Weighted clusters for a compass-type model on the rhombus-decorated tungsten carbide net, K = (−1, −1)

Spins 1/2 with Pauli matrices σ = (X, Y, Z) sit on the infinite tungsten carbide net with every bond replaced by two paths of two bonds. Its 3D cell has 14 sites (A1, A2, B1 to B12), and B7(0,−1,1) is B7 shifted by (0,−1,1) cells. Each cell's 24 bonds form two symmetry classes:
class 1, K₁ = −1: x-bonds A1–B1, A1–B2, A1–B3, A1–B4, A1–B10, A1–B11, A2–B5, A2–B6, A2–B7(0,−1,1), A2–B8(1,0,0), A2–B9, A2–B12(1,0,1) (making six-arm stars)
class 2, K₂ = −1: y-bonds A1–B5(0,0,−1), A1–B7, A1–B12, A2–B4(0,0,1), A2–B10(0,−1,1), A2–B11(1,0,1); z-bonds A1–B6(0,1,0), A1–B8, A1–B9, A2–B1, A2–B2(1,0,0), A2–B3(0,−1,0) (making six-arm stars)
H = Σ K σᵞᵢσᵞⱼ counts each bond once. Here γ is the bond's own axis. Bound the ground-state energy per site, e.

Bounds are rounded outwards (lower ones down, upper ones up). Gaps and percentages come from the printed numbers.

Let k₁, k₂ be the means of ⟨σᵞσᵞ⟩ over each class. Then e = −(6/7)k₁ − (6/7)k₂. A symmetry that permutes the bonds' axes permutes X, Y and Z with them, by a rotation that includes time reversal if the permutation is odd. A site's half of its bonds splits by axis into anticommuting sums, with norms (3, 1.5, 1.5) at A1 and (0.5, 0.5) at B1. Their squares add, so e ≥ −(1/7)√(3² + 1.5² + 1.5²) − (6/7)√(0.5² + 0.5²) ≥ −1.1310.

Any state bounds e from above. These repeat a unit along the given cell vectors, perhaps with commuting or disjoint gates on top, so that interval arithmetic can evaluate them on the infinite lattice.
optimized unit | repeated by | e ≤
14 unentangled spins | (1,0,0) (0,1,0) (0,0,1) | −0.8571
14 spins with 24 commuting gates exp(−iθSᶻSᶻ), one a bond, in local axes | (1,0,0) (0,1,0) (0,0,1) | −0.9168
one 15-site and one 13-site cluster | (1,0,0) (0,1,0) (0,0,2) | −0.9018
one 15-site and one 13-site cluster joined by four 4-site gates | (1,0,0) (0,1,0) (0,0,2) | −0.9123

For Anderson's cluster bound, spread one cell's total couplings, −12 for k₁ and −12 for k₂, over the matching terms in a cluster, to make an operator W. Averaged over its symmetry copies, ⟨W⟩ = 14e in the ground state, so e ≥ λ/14 for its lowest eigenvalue λ. The weights can be tuned, and other terms added with weights that cancel over equivalent places, since neither changes that average. These are six of 50 clusters tried with tuned weights, each the best trade-off of bound and simplicity in its size range, except V, picked as a weaker contrast:
I, B1 with its two neighbours and two further sites: B1, A1, A2, B9, B4(0,0,1)
II, B1 with its two neighbours and four further sites: B1, A1, A2, B9, B4(0,0,1), B2(1,0,0), B3(0,−1,0)
III, a class-1 bond with seven of its twelve neighbours: A1, B1, A2, B9, B5(0,0,−1), B10, B11, B8, B6(0,1,0)
IV, a class-2 bond with eight of its twelve neighbours and one further site: A1, B5(0,0,−1), A2(0,0,−1), B4, B9, B1, B7, B12, B8, B6(0,1,0), A2
V, a class-1 bond with eight of its twelve neighbours and one further site: A1, B1, A2, B9, B4, B5(0,0,−1), B2, B3, B10, B11, A2(0,0,−1)
VI, a class-1 bond with ten of its twelve neighbours and one further site: A1, B1, A2, B9, B4, B5(0,0,−1), B2, B3, B8, B6(0,1,0), A2(0,0,−1), B7, B12

The table has certified lower bounds on e, with the number of free weights in brackets. The gap is from a row's best bound to the best trial state's energy, relative to that energy's magnitude, 0.9168.
cluster | sites | bonds by class | equal weights | tuned weights | added pair terms | added four-site terms | gap | seconds
I | 5 | 2+3 | −1.1041 | −1.0498 (3) | −1.0498 (10) | −1.0498 (16) | 15% | 0.1
II | 7 | 2+5 | −1.0865 | −1.0247 (4) | −1.0075 (17) | −1.0066 (29) | 9.8% | 0.6
III | 9 | 4+5 | −1.0335 | −1.0005 (5) | −0.9853 (30) | not run | 7.5% | 0.9
IV | 11 | 4+8 | −1.0162 | −0.9799 (3) | −0.9578 (17) | not run | 4.5% | 3
V | 11 | 8+4 | −1.1058 | −1.0121 (3) | −1.0017 (17) | not run | 9.3% | 6
VI | 13 | 6+8 | −1.0008 | −0.9744 (9) | not run | not run | 6.3% | 15
On IV, tuned weights close 37% of the gap from −1.0162 and added pair terms 22%. The 9 sites of III beat the 11 of V by 0.0164.

Number the sites of IV from 1 to 11. Each row's terms share its weight evenly.
for | terms | equal weight | mean in a ground state of that W | tuned weight
k₁ | 1–4, 1–6 | −6 | 0.689 | −9.5
k₁ | 2–3, 5–11 | −6 | 0.893 | −2.5
k₂ | 1–2, 1–5 | −3 | 0.279 | −5.2
k₂ | 1–7, 1–8, 1–9, 1–10 | −6 | 0.461 | −4.6
k₂ | 3–4, 6–11 | −3 | 0.377 | −2.2
Equal weights let k₁ be 0.689 on 1–4 but 0.893 on the equivalent 2–3. Tuning gives these two terms the weights −4.8 and −1.3, and both means become 0.803 in a mixture of the tuned W's lowest states. With these rounded weights, interval Cholesky factorization proves W ≥ −13.7178, so e ≥ −0.9799.

That optimum still tells apart operators that the lattice makes equivalent. Added terms equalize the set below, the best of up to four tried, using one of the 14 further free weights.
added terms | mean beforehand | weight
Y₂Y₇, Y₂Y₈, Z₅Z₉, Z₅Z₁₀ | 0.531 | −0.9
Y₇Y₈, Z₉Z₁₀ | 1.000 | 0.9
The five earlier weights are now −8.9, −3.1, −3.7, −6.3, −2. With this rounding, W ≥ −13.4140, so e ≥ −0.9582, a gain of 0.0217. The table's −0.9578 comes from a separate certificate, with all 17 free weights tuned to seven decimals.

The best lower bound is the table's entry for IV with added pair terms, whose certificate isn't printed. So −0.9578 ≤ e ≤ −0.9168, which is 0.0597 to 0.1007 below the unentangled state's −0.8571. Diagonalizing 14 sites with periods (1,0,0) (0,1,0) (0,0,1) gives an uncertified −0.9223.
uncertified mean | optimum of cluster IV | best trial state | difference × coefficient in e
k₁ | 0.8110 | 0.9335 | −0.1050
k₂ | 0.3064 | 0.1362 | 0.1459
The last column adds up to 0.0409, which differs from cluster IV's gap of 0.0410 owing to rounding.

Retuning cluster IV, without added terms, at other values of K₂ gives these bounds, beside its uncertified means:
K₂ | e ≥ | k₁ | k₂
−1.75 | −1.2838 | 0.51 | 0.56
−1.5 | −1.1677 | 0.59 | 0.52
−1.25 | −1.0643 | 0.69 | 0.44
−0.75 | −0.9196 | 0.90 | 0.22
−0.5 | −0.8823 | 0.97 | 0.13
0 | −0.8572 | 1.00 | 0.00
Used as a trial state at another K₂, the original ground state has energy e + ((6/7)k₂)(K₂ + 1), which can't be below that row's bound. Since e ≤ −0.9168, K₂ = −0.5 gives k₂ ≥ (−0.8823 + 0.9168)/(3/7) ≥ 0.080 and K₂ = −1.75 gives k₂ ≤ (−1.2838 + 0.9168)/(−9/14) ≤ 0.571.